The Hartree–Fock weight in GaB, from energy moments

GaB has a bond of 2.51 Å, with z pointing from Ga to B. Ĥ is the Coulomb Hamiltonian of 6 electrons (30 more are frozen) in 8 orbitals: 8σ² 9σ² 10σ² of Hartree–Fock (RHF) in cc-pVTZ, and the 5 virtual combinations closest to the STO-3G space. Its rounded integrals define a finite-basis problem, not the continuum one. Energies are in mEh, with totals counted from E(RHF) = −1947.797 Eh. The Fock levels are 8σ −544 (59% on B), 9σ −397 (60% on Ga), 10σ −229 (55% on B), 4π 97 (85% on Ga), 5π 208 (85% on B) and 11σ 301 (55% on Ga). Percentages are uncertified weights of orbitals on atoms and, below, of vectors in excitations i → a of the RHF determinant (only the largest are listed).

ψ is the lowest of 328 ¹A₁ states (in C₂v), with energy E₀. Bound w = |⟨Φ|ψ⟩|², for the RHF determinant Φ, from its Lanczos coefficients a_k (diagonal) and b_k, which encode its energy moments, and a sharp floor under the second level. Bounds are rounded outwards. Widths are taken from the printed bounds; other table entries, intermediate steps and diagnostics use unrounded values.

As exceptions, (V/D)², the share of the variance and the share of the slack come from the printed numbers.

The second ¹A₁ level (42% 10σ² → 4π²), rounded down, is β = 29. A verified Cholesky factorization of Ĥ − β plus a rank-one term proves that only ψ lies below it (this step needs the whole matrix, and is not timed below). So w is Φ's whole weight below 29. These are the heaviest excitations in ψ, each with the norm V and mean energy D of its part of ĤΦ, and the first-order weight (V/D)² (all uncertified):
excitation | coupling V | energy D | (V/D)² | weight in ψ
9σ² → 4π² | 63 | 580 | 0.012 | 0.014
10σ² → 11σ² | 76 | 632 | 0.014 | 0.013
8σ 9σ → 4π 5π | 81 | 771 | 0.011 | 0.013
8σ 9σ → 5π² | 66 | 955 | 0.0048 | 0.0086
9σ² → 5π² | 59 | 898 | 0.0043 | 0.0078

Their V² make up 52% of the variance, b₁² = 214.68². With a₁ = 0, Cantelli's inequality gives w ≥ 29²/(29² + 214.68²) ≈ 0.017. Next, a₂ = 720.06, so the Ritz values are 360.03 ∓ √(360.03² + 214.68²) = −59.15 and 779.21. As E₀ is below the first, averaging (Ĥ − 779.21)² in Φ gives w ≤ (214.68² + 779.21²)/838.36² ≈ 0.930 (Gauss). For the other side, the pivots of the Lanczos matrix minus β start from d₁ = −29, with d₂ = 720.06 − 29 + 214.68²/29 = 2280.3. Closing the chain with a* = β + b₂²/d₂ = 29 + 332.60²/2280.3 = 77.5 makes β an eigenvalue, with the levels −136.2, 29 and 904.7 (Gauss–Radau) and the lowest eigenvector (1, −0.6342, 0.9872). No spectrum with these moments has less weight below β (Chebyshev–Markov–Stieltjes), so w ≥ 1/(1 + 0.6342² + 0.9872²) ≈ 0.420.

Repeating this for 10 steps (1 ms to find a_k and b_k), the lowest levels also enclose E₀ (Lehmann, Ritz). The last column uses the uncertified w = 0.8984:
k | a_k | b_k | d_k | a* | E₀ ≥ | E₀ ≤ | w ≥ | w ≤ | width/(1 − w)
1 | 0 | 215 | −29 | −1560 | −1589.3 | 0 | 0.017 | 1 | 9.7
2 | 720 | 333 | 2280 | 78 | −136.2 | −59.1 | 0.420 | 0.930 | 5.0
3 | 1139 | 424 | 1061 | 199 | −76.9 | −66.3 | 0.781 | 0.907 | 1.2
4 | 1309 | 566 | 1111 | 317 | −69.5 | −67.3 | 0.871 | 0.902 | 0.31
5 | 1194 | 539 | 877 | 360 | −68.14 | −67.58 | 0.8910 | 0.9003 | 0.092
6 | 1647 | 966 | 1287 | 754 | −67.85 | −67.63 | 0.8959 | 0.8998 | 0.038
7 | 2064 | 1073 | 1310 | 908 | −67.757 | −67.663 | 0.8976 | 0.8995 | 0.019
8 | 1744 | 937 | 836 | 1079 | −67.732 | −67.680 | 0.8981 | 0.8993 | 0.012
9 | 1717 | 769 | 638 | 956 | −67.724 | −67.697 | 0.89830 | 0.89899 | 0.0068
10 | 1432 | 719 | 476 | 1113 | −67.721 | −67.708 | 0.89835 | 0.89872 | 0.0036

At k = 3, 93% of the slack is in the lower bound, whose spectrum puts 0.14 at 29. The true second level has no weight, and the heaviest excited levels have 0.013 at 394 (66% 9σ → 11σ), 0.010 at 551 (10% 9σ 10σ² → 4π 5π 11σ) and 0.015 at 655 (29% 8σ 9σ → 4π 5π), uncertified. Lowering β to −19 or −48 would leave w ≥ 0.571 or 0.178. Knowing E₀ = −67.72 would give Eckart's w ≥ 29/96.72 ≈ 0.299, and Gordon's w ≤ 1/(1 + (67.72/214.68)²) ≈ 0.910, and then [0.830, 0.902] at k = 2, [0.888, 0.900] at k = 3 and [0.8961, 0.8991] at k = 4.

Varying Ga–B, with new orbitals each time:
Ga–B | b₁ | a₂ | b₂ | β | w ≥ (Cantelli) | w at k = 2 | w later | heaviest excitation
2.20 Å | 213 | 792 | 375 | 8 | 0.001 | [0.255, 0.941] | [0.9004, 0.9051] at k = 8 | 1.7% 8σ 9σ → 4π 5π
2.51 Å | 215 | 720 | 333 | 29 | 0.017 | [0.420, 0.930] | [0.8959, 0.8998] at k = 6 | 1.4% 9σ² → 4π²
2.90 Å | 217 | 655 | 310 | 28 | 0.016 | [0.429, 0.918] | [0.8808, 0.8837] at k = 6 | 3.0% 10σ² → 11σ²
3.40 Å | 218 | 609 | 306 | 10 | 0.002 | [0.330, 0.907] | [0.8530, 0.8554] at k = 7 | 5.9% 10σ² → 11σ²
4.00 Å | 220 | 580 | 311 | −14 | none | [0.189, 0.899] | [0.8157, 0.8188] at k = 8 | 9.5% 10σ² → 11σ²

So w falls at each step from 2.20 Å to 4.00 Å.